A bulk donor with Weyl spin–orbit coupling, in a Zeeman field

In effective atomic units, H = ½p² + σ·p − σ_z − 1/r, with Pauli matrices σ. Enclose E, the lowest level with J_z = L_z + σ_z/2 = 1/2, in the 3D continuum.

Bounds are rounded outwards (lower ones down, upper ones up). Gaps and percentages come from the printed numbers.

Without the attraction, H₀ has the lowest band ½p² − √(p_x² + p_y² + (p_z − 1)²). At its minimum the spin lies along the field, and the energy is E₀ = −1²/2 − 1 = −1.5.

Absorbing the coupling into a matrix gauge field costs at most (1 + 1 + 1)/2, so the diamagnetic inequality gives E ≥ −0.5 − 1.5 − 1 = −3. Giving 0.245p² to the attraction puts its lowest level in this sector, n = 1, at −0.5/0.49. Then the band of H₀ − 0.245p² starts at −1²/1.02 − 1 = −101/51. Together, E ≥ −3.0009. From above, the trial function e^(−λr) with nℓ, m, spin = 1s, 0, ↑ has ⟨H⟩ = 0.5λ² − λ − 1, and λ = 1 gives E ≤ −1.5.

To prove E ≥ ε, show that H − ε has no negative eigenvalue. For a share t of the kinetic energy, write H − ε = [t(p² + λ²)/2 − 1/r] + W. The bracket is diagonal in the Sturmians, which are Coulomb functions with the common exponent λ and ⟨1/r⟩ = 1, here times i^ℓ. Its entries are tλn − 1, with n = radial nodes + ℓ + 1, so only the first few are negative. If W ≥ 0, then W ≥ WP(PWP)⁻¹PW for any projector P (Aronszajn), and with P on a few Sturmians that leaves a finite matrix. For one function φ, with w = ⟨s, Wφ⟩ on each Sturmian s, the determinant changes sign, so that one negative eigenvalue is lifted, if ⟨φ, Wφ⟩ + Σw²/(tλn − 1) < 0. Sturmians left out of a table have w = 0.

Take t = 0.42, λ = 1.8 and ε = −2.55. Then the band of H₀ − 0.21p² starts at −1²/1.16 − 1 = −54/29. That is at least ε + tλ²/2 = −1.8696, so W ≥ 0. For the single Sturmian φ with nℓ, m, spin = 1s, 0, ↑,
  Wφ = [1.044/r + 0.93 + σ·p − σ_z]φ.
The table has each operator's element between s and φ at λ = 1. By scaling, w is their sum with the weights 0.93/1.8 ≈ 0.51667, 1 and −1/1.8 ≈ −0.55556, plus 1.044 for s = φ.
s (nℓ, m, spin) | overlap | σ·p | σ_z | w | tλn − 1 | w²/(tλn − 1)
1s, 0, ↑ | 1 | 0 | 1 | 1.005 | −0.244 | −4.139
2s, 0, ↑ | −√2/2 | 0 | −√2/2 | 0.02750 | 0.512 | 0.0015
2p, 1, ↓ | 0 | −1 | 0 | −1.000 | 0.512 | 1.953
2p, 0, ↑ | 0 | √2/2 | 0 | 0.7071 | 0.512 | 0.9765
The last column and ⟨φ, Wφ⟩ = 1.005 add up to −0.20 < 0. That lifts the bracket's only negative entry, so E ≥ −2.55.

A mixture φ = Σ c·s does better, at t = 0.4, λ = 1.5 and ε = −2.31. Then the band of H₀ − 0.2p² starts at −1²/1.2 − 1 = −11/6. That covers ε + tλ²/2 = −1.86. With ⟨X⟩ for ⟨s, Xφ⟩ at λ = 1.5,
  w = ⟨s, Wφ⟩ = 0.9·n·c + 1.185⟨1⟩ + ⟨σ·p⟩ − ⟨σ_z⟩.
s (nℓ, m, spin) | c | ⟨1⟩ | ⟨σ·p⟩ | ⟨σ_z⟩ | w | tλn − 1 | w²/(tλn − 1)
1s, 0, ↑ | 15 | 10.00 | −5.828 | 10.00 | 9.522 | −0.4 | −226.7
2s, 0, ↑ | 0 | −7.071 | 0 | −7.071 | −1.308 | 0.2 | 8.554
2p, 1, ↓ | 3 | 4.000 | −15.00 | −4.000 | −0.8600 | 0.2 | 3.698
2p, 0, ↑ | −4 | −5.3333 | 10.607 | −5.3333 | 2.420 | 0.2 | 29.28
3s, 0, ↑ | 0 | 0 | 3.365 | 0 | 3.365 | 0.8 | 14.15
3p, 1, ↓ | 0 | −2.000 | 0 | 2.000 | −4.370 | 0.8 | 23.87
3p, 0, ↑ | 0 | 2.667 | 0 | 2.667 | 0.4934 | 0.8 | 0.30
3d, 1, ↓ | 0 | 0 | 2.657 | 0 | 2.657 | 0.8 | 8.825
3d, 0, ↑ | 0 | 0 | −2.169 | 0 | −2.169 | 0.8 | 5.881
Here Σ cw = 130.6 and the last column sums to −132.1. Their total is negative, so E ≥ −2.31.

Now P takes all Sturmians with n ≤ N. The upper bound is Rayleigh–Ritz's in the same shells, with its own λ, and both are checked in interval arithmetic.
N | functions | λ | t | lower | upper | gap/binding | seconds, given λ
1 | 1 | 1.8 | 0.42 | −2.55 | −1.50 | 1.5 | 0.009
2 | 4 | 1.9 | 0.3 | −2.271 | −2.093 | 0.26 | 0.009
3 | 9 | 1.5 | 0.36 | −2.200 | −2.169 | 0.045 | 0.009
5 | 25 | 1.5 | 0.358 | −2.18395 | −2.18311 | 0.0012 | 0.01
7 | 49 | 1.5 | 0.358 | −2.1835474 | −2.1835299 | 2.6e-5 | 0.02
10 | 100 | 1.5 | 0.35 | −2.183539839 | −2.183539780 | 8.6e-8 | 0.02
The binding energy obeys 0.683539780 ≤ E₀ − E ≤ 0.683539839, and relative gaps use its lower end. The earlier lower bounds fall short of the best upper one by 119% (diamagnetic inequality), 120% (shared kinetic energy), 54% (one-function projection) and 19% (mixture).

Perturbation theory from −1/2 adds −1 at first order, and −1.5 (ℓ = 1) at second order. Its total, −3.000, is below the best lower bound by 119% of the binding energy.

Keeping only the lowest angular momenta, at N = 7 and the same λ, with t searched afresh:
max ℓ | its weight in ψ at N = 10 (uncertified) | lower | upper
0 | 0.6259 | −2.54 | −1.49
1 | 0.3289 | −2.241 | −2.130
2 | 0.0413 | −2.1885 | −2.1788
3 | 0.0036 | −2.18388 | −2.18317
4 | 2.6e-4 | −2.183566 | −2.183506

The best Ritz function's moments (uncertified), with the first trial's in brackets, are ⟨1/r⟩ ≈ 1.27 (1.00), ⟨r⟩ ≈ 1.15 (1.50), ⟨σ·p⟩ ≈ −1.31 (0) and ⟨σ_z⟩ ≈ 0.897 (1.00).

Other levels, bounded the same way:
sector | level | lower | upper | level − E ≥ | ≤
J_z = −1/2 | 1 | −1.73288 | −1.73287 | 0.45065 | 0.45067
J_z = 3/2 | 1 | −1.70464 | −1.70463 | 0.47889 | 0.47891
J_z = −3/2 | 1 | −1.60071 | −1.60069 | 0.58282 | 0.58285

The sector's lowest level of H + gσ_z is concave in g, and its slope is the mean ⟨σ_z⟩. So the chords between lower bounds at ±g and E ≤ −2.183539780 enclose that mean.
g | lower at g | lower at −g | mean ≥ | ≤
0.3 | −1.920701949 | −2.457075694 | 0.876 | 0.912
0.03 | −2.156684844 | −2.210498899 | 0.8951 | 0.8987
0.003 | −2.180849571 | −2.186231148 | 0.89673 | 0.89713